Two protons and five neutrons in the 0g9/2 shell with an attraction in J = 9 pairs alone: bounds on the lowest T = 3/2 level

Two protons and five neutrons occupy one j = 9/2 orbit, a finite basis of 20 states. In MeV,
H = −n₉,
where n_J counts the pairs of angular momentum J = 0, …, 9 (isospin 1 for even J, 0 for odd). The lowest level thus has as many J = 9 pairs as its quantum numbers permit. Bound E, the lowest of the 568 levels with isospin T = 3/2 and any total spin I.

Bounds are rounded outwards (lower ones down, upper ones up), and the certificate's collected terms down. Gaps and percentages come from the printed numbers.

⟨H⟩ depends only on the mean n_J ≥ 0, so minimizing it under any conditions that every state obeys bounds E from below. There are 7·6/2 = 21 pairs, so E ≥ 21·(−1) = −21. Written as a sum over pairs, T² fixes Y = n₀ + n₂ + n₄ + n₆ + n₈ at T(T + 1)/2 + 3·7·5/8 = 15. These sum rules give −6.00, at n₀ = 15 and n₉ = 6.

The square of the rank-k multipole operator (k = 1, …, 9) can't be negative. Recoupled into pairs, it is G_k = 7 + 2 Σ R_k(J) n_J ≥ 0, with R_k(J) = −10(−1)^J{9/2 9/2 J; 9/2 9/2 k} (a 6j symbol). The isovector one (k ≥ 1) is G′_k = 21 + 2 (Σ_(J even) − 3 Σ_(J odd)) R_k(J) n_J ≥ 0. The SO(5) quasi-spin Casimir gives n₀ = [(7 − v)(19 − v)/4 + t(t + 1) − 15/4]/10 at seniority v and reduced isospin t. State counting allows (v, t) = (1, 1/2), (3, 3/2), (3, 1/2), (5, 5/2) and (5, 3/2), with n₀ = 12/5, 8/5, 13/10, 6/5 and 7/10, and two more, down to 0, so n₀ ≤ 12/5.

Of these 19 inequalities the minimum violates eleven. Each step imposes the violated one that raises the bound most. Bounds come from the unrounded minima.
1. G₁ = 7 − (198 n₀ + 190 n₁ + 174 n₂ + 150 n₃ + 118 n₄ + 78 n₅ + 30 n₆ − 26 n₇ − 90 n₈ − 162 n₉)/99 is −13.2 there. Imposing G₁ ≥ 0 gains nothing, but moves the minimum to n₄ ≈ 13.81, n₆ = 105/88 and n₉ = 6.
2. G₄ = 7 + (2574 n₀ + 1534 n₁ + 39 n₂ − 1041 n₃ − 1051 n₄ − 51 n₅ + 984 n₆ + 664 n₇ − 1116 n₈ + 324 n₉)/1287 is −1.85 there. Imposing G₄ ≥ 0 gains nothing, but moves the minimum to n₀ ≈ 0.435, n₄ ≈ 12.98, n₆ ≈ 1.59 and n₉ = 6.
3. G₇ = 7 − (43758 n₀ − 5746 n₁ − 21216 n₂ + 11424 n₃ + 11288 n₄ − 19176 n₅ + 12597 n₆ − 4603 n₇ + 927 n₈ − 81 n₉)/21879 is −1.46 there. Imposing G₇ ≥ 0 gains nothing, but moves the minimum to n₀ ≈ 0.136, n₂ ≈ 0.688, n₄ ≈ 12.42, n₆ ≈ 1.75 and n₉ = 6.
4. G₈ = 7 + (4862 n₀ − 2210 n₁ − 884 n₂ + 2380 n₃ − 2108 n₄ + 1156 n₅ − 425 n₆ + 103 n₇ − 15 n₈ + n₉)/2431 is −4.05 there. Imposing G₈ ≥ 0 gains nothing, but moves the minimum to n₀ ≈ 1.04, n₂ ≈ 1.65, n₄ ≈ 9.13, n₆ ≈ 3.18 and n₉ = 6.
5. G′₁ = 21 − (198 n₀ − 570 n₁ + 174 n₂ − 450 n₃ + 118 n₄ − 234 n₅ + 30 n₆ + 78 n₇ − 90 n₈ + 486 n₉)/99 is −25.3 there. Imposing G′₁ ≥ 0 gains nothing, but moves the minimum to n₀ ≈ 1.56, n₄ ≈ 0.302, n₈ ≈ 13.13 and n₉ = 6.
6. G₃ = 7 − (6006 n₀ + 4550 n₁ + 2093 n₂ − 555 n₃ − 2429 n₄ − 2709 n₅ − 1120 n₆ + 1568 n₇ + 2940 n₈ − 1764 n₉)/3003 is −5.2 there. Imposing G₃ ≥ 0 gains nothing, but moves the minimum to n₀ ≈ 0.27690, n₄ ≈ 0.78789, n₆ ≈ 2.2448, n₈ ≈ 11.6904 and n₉ = 6.
7. G′₂ = 21 + (66 n₀ − 174 n₁ + 43 n₂ − 69 n₃ + n₄ + 57 n₅ − 32 n₆ + 96 n₇ − 12 n₈ − 108 n₉)/33 is −4.49 there. Imposing G′₂ ≥ 0 gives E ≥ −5.62, at n₀ ≈ 0.9009, n₄ ≈ 1.878, n₅ ≈ 0.3878, n₆ ≈ 1.184, n₈ ≈ 11.037 and n₉ ≈ 5.612. In its place, G′₃ (which was −0.098) would give no gain.
8. G′₃ = 21 − (6006 n₀ − 13650 n₁ + 2093 n₂ + 1665 n₃ − 2429 n₄ + 8127 n₅ − 1120 n₆ − 4704 n₇ + 2940 n₈ + 5292 n₉)/3003 is −0.586 there. Imposing G′₃ ≥ 0 gives E ≥ −5.59, at n₀ ≈ 0.827, n₄ ≈ 1.84, n₅ ≈ 0.303, n₆ ≈ 1.28, n₇ ≈ 0.108, n₈ ≈ 11.05 and n₉ ≈ 5.59. In its place, G₅ (which was −0.098) would give −5.62.
Now all 19 hold, and G₁, G₇ and G₈ are no longer tight. For a certificate, subtract the conditions with rounded multipliers, collect terms, and give all 21 pairs the lowest coefficient:
H ≥ H − 0.03258 G₄ − 0.08021 G′₁ − 0.03264 G₃ − 0.09086 G′₂ − 0.04067 G′₃ − 0.3248 (Y − 15)
≥ −0.0311 − 0.2647 n₀ − 0.1570 n₁ − 0.2522 n₂ − 0.1318 n₃ − 0.2647 n₄ − 0.2647 n₅ − 0.2647 n₆ − 0.2646 n₇ − 0.2647 n₈ − 0.2646 n₉
≥ −0.0311 − 21·0.2647 ≥ −5.59.
Leaving out one group at a time, the linear program falls to −6.00 without the G′_k, to −5.70 without the even-rank G_k and to −5.65 without the odd-rank G_k, and can spare seniority.

Trial states in this sector bound E from above. The one of seniority 1, with n_J ≈ 2.40, 0.33, 1.43, 0.76, 2.58, 1.20, 3.72, 1.64, 4.87, 2.07, gives E ≤ −2.07. The best T = 3/2 vector in 714 determinants (20 ms), with n_J ≈ 0, 0, 0.38, 0, 1.49, 0.57, 3.91, 1.75, 9.23, 3.69, gives E ≤ −3.68. The best vector's excess of 1.91 MeV over −5.59 comes from the certificate's terms (multiplier times value in the unrounded state), led by 0.09086·8.39 for G′₂ (40%), 0.08021·7.65 for G′₁ (32%), 0.04067·9.06 for G′₃ (19%), 0.03258·2.59 for G₄ (4%) and 0.03264·2.13 for G₃ (4%). The other 1% is rounding and smaller terms.

For O of the form a†a†a† (T1) or a†a†a (T2), the three-body terms of O†O + OO† ≥ 0 cancel, which leaves 49 matrix conditions on the n_J, of size ≤ 10. Step 8 violates 13, above all T2 at rank 5/2 and isospin 1/2. That one implies −n₀ + 31 n₁ + 29 n₂ + 5 n₃ + 16 n₄ − 17 n₅ + 31 n₆ + 124 n₇ − 25 n₈ − 19 n₉ ≥ 0, where step 8 has −306, and this cut alone gives −5.06. With all 49, a minimum (uncertified) has n_J ≈ 0.10, 0.00, 0.59, 0.00, 1.46, 0.29, 3.69, 1.44, 9.15, 4.27.
conditions | E ≥ | gap | time
sum rules | −6.00 | 144% | <1 ms
linear program | −5.59 | 119% | 2 ms
+ T1 | −5.59 | 119% | 20 ms
+ T2 | −4.27 | 37% | 50 ms
Gaps to the upper bound are shares of the 1.61 MeV of binding below −2.07, the mean energy of all T = 3/2 states. So −4.27 ≤ E ≤ −3.68 MeV, with the lower bound from the T2 row, whose own certificate isn't printed.

With two protons, other numbers of neutrons and the least isospin that each allows, the two lower bounds and the upper one are:
neutrons | levels | linear program | + T1, T2 | E ≤
3 | 210 | −4.00 | −3.29 | −3.16
4 | 432 | −4.92 | −3.87 | −3.51
5 | 568 | −5.59 | −4.27 | −3.68
6 | 518 | −6.19 | −4.57 | −3.76
7 | 321 | −6.72 | −4.74 | −3.78
The second difference E(4) + E(6) − 2E(5) is therefore between −1.08 and 1.27 MeV. Its sign is left open.